Bound states of a network with three attractive vertices and four leads

The wires are AD, CF, DE, FH, GI of length 1; AB, EG of length 2; AC, BG, EF, HI of length 3. Half-infinite leads start at B, E, H and I. A continuous ψ has the energy ∫ψ′² + Σαψ(vertex)², with α = −2 at B, C and I; α = 0 at A, E, F and G; α = 2 at D and H. Count the levels λ = −κ² below the continuum, and bound them.

Bounds on λ and κ are rounded outwards (lower ones down, upper ones up), and for the supersolution κ coth κℓ is rounded down and κ/sinh κℓ up. Percentages come from the printed bounds, and are rounded up.

For given vertex values, named after the vertices, the least energy is approached with ψ linear on the wires and nearly constant on the leads:

11A²/6 − 7B²/6 − 2C²/3 + 4D² + 11E²/6 + 7F²/3 + 11G²/6 + 10H²/3 − 2I²/3 − AB − 2AC/3 − 2AD − 2BG/3 − 2CF − 2DE − 2EF/3 − EG − 2FH − 2GI − 2HI/3
= −(7/6)(B + 3A/7 + 2G/7)² − (2/3)(C + A/2 + 3F/2)² + 4(D − A/4 − E/4)² + (10/3)(H − 3F/10 − I/10)² − (7/10)(I + F/7 + 10G/7)² + (55/28)(A − 7E/55 + 14F/55 + 4G/55)² + (256/165)(E − 89F/512 − 159G/512)² + (24181/7168)(F + 163G/24181)² + (77306/24181)G².

With three negative squares, there are exactly three negative levels.

Cutting every wire at its midpoint lowers all levels, and forcing ψ = 0 at a vertex's neighbours raises the lowest. Either way, each attractive vertex is left at the centre of a star, whose κ solves one equation.

vertex | cut star | pinned star
B | κ[1 + tanh(κ) + tanh(3κ/2)] = 2, κ ≤ 0.801 | κ[1 + coth(2κ) + coth(3κ)] = 2, κ ≥ 0.618
C | κ[tanh(κ/2) + tanh(3κ/2)] = 2, κ ≤ 1.304 | κ[coth(κ) + coth(3κ)] = 2, κ ≥ 0.787
I | κ[1 + tanh(κ/2) + tanh(3κ/2)] = 2, κ ≤ 0.878 | κ[1 + coth(κ) + coth(3κ)] = 2, κ ≥ 0.434

So −1.71 ≤ λ₁ ≤ −0.619.

For given vertex values, the least energy plus κ²∫ψ² is a quadratic form. Its matrix Q has the diagonal α + κ×(leads) + Σκ coth κℓ and the off-diagonals −κ/sinh κℓ. At κ = 0.95, (κ coth κℓ, κ/sinh κℓ) is (1.284, 0.865) for ℓ = 1; (0.993, 0.291) for ℓ = 2; (0.956, 0.111) for ℓ = 3. Rounded down and applied to (3, 2, 52, 1, 1, 14, 1, 3, 2), Q gives

A: 3.233×3 − 0.291×2 − 0.111×52 − 0.865×1 = 2.48
B: 0.899×2 − 0.291×3 − 0.111×1 = 0.814
C: 0.240×52 − 0.111×3 − 0.865×14 = 0.037
D: 4.568×1 − 0.865×(3 + 1) = 1.108
E: 4.183×1 − 0.865×1 − 0.111×14 − 0.291×1 = 1.473
F: 3.524×14 − 0.865×(52 + 3) − 0.111×1 = 1.65
G: 3.233×1 − 0.111×2 − 0.291×1 − 0.865×2 = 0.99
H: 5.190×3 − 0.865×14 − 0.111×2 = 3.238
I: 1.190×2 − 0.865×1 − 0.111×3 = 1.182

Such a positive vector with no negative row (a supersolution) makes Q positive semidefinite, so λ₁ ≥ −0.9025. In general Q has one negative pivot for each level below −κ². Take the pivots from A to I.

At κ = 0.942 they are 3.21, 0.850, 0.224, 4.31, 3.98, 0.155, 3.18, 0.328, 0.878, and at 0.941 the negative one is H's −0.72, so −0.8874 ≤ λ₁ ≤ −0.8854.
At κ = 0.661 they are 2.59, 0.054, −0.199, 3.70, 3.02, 7.22, 1.84, 4.37, 0.014, and at 0.66 the negative ones are C's −0.20 and I's −0.00040, so −0.4370 ≤ λ₂ ≤ −0.4356.
At κ = 0.594 they are 2.46, −0.126, −0.265, 4.06, 2.83, 6.20, 2.74, 4.19, 0.0015, and at 0.593 the negative ones are B's −0.13, C's −0.27 and I's −0.0018, so −0.3529 ≤ λ₃ ≤ −0.3516.

Against those upper bounds, κ² of the deepest cut stars overstates the binding energies by at most 93%, 77% and 83%, and the supersolution, with κ set just above the numerical ground state's, overstates the first by at most 2.0%.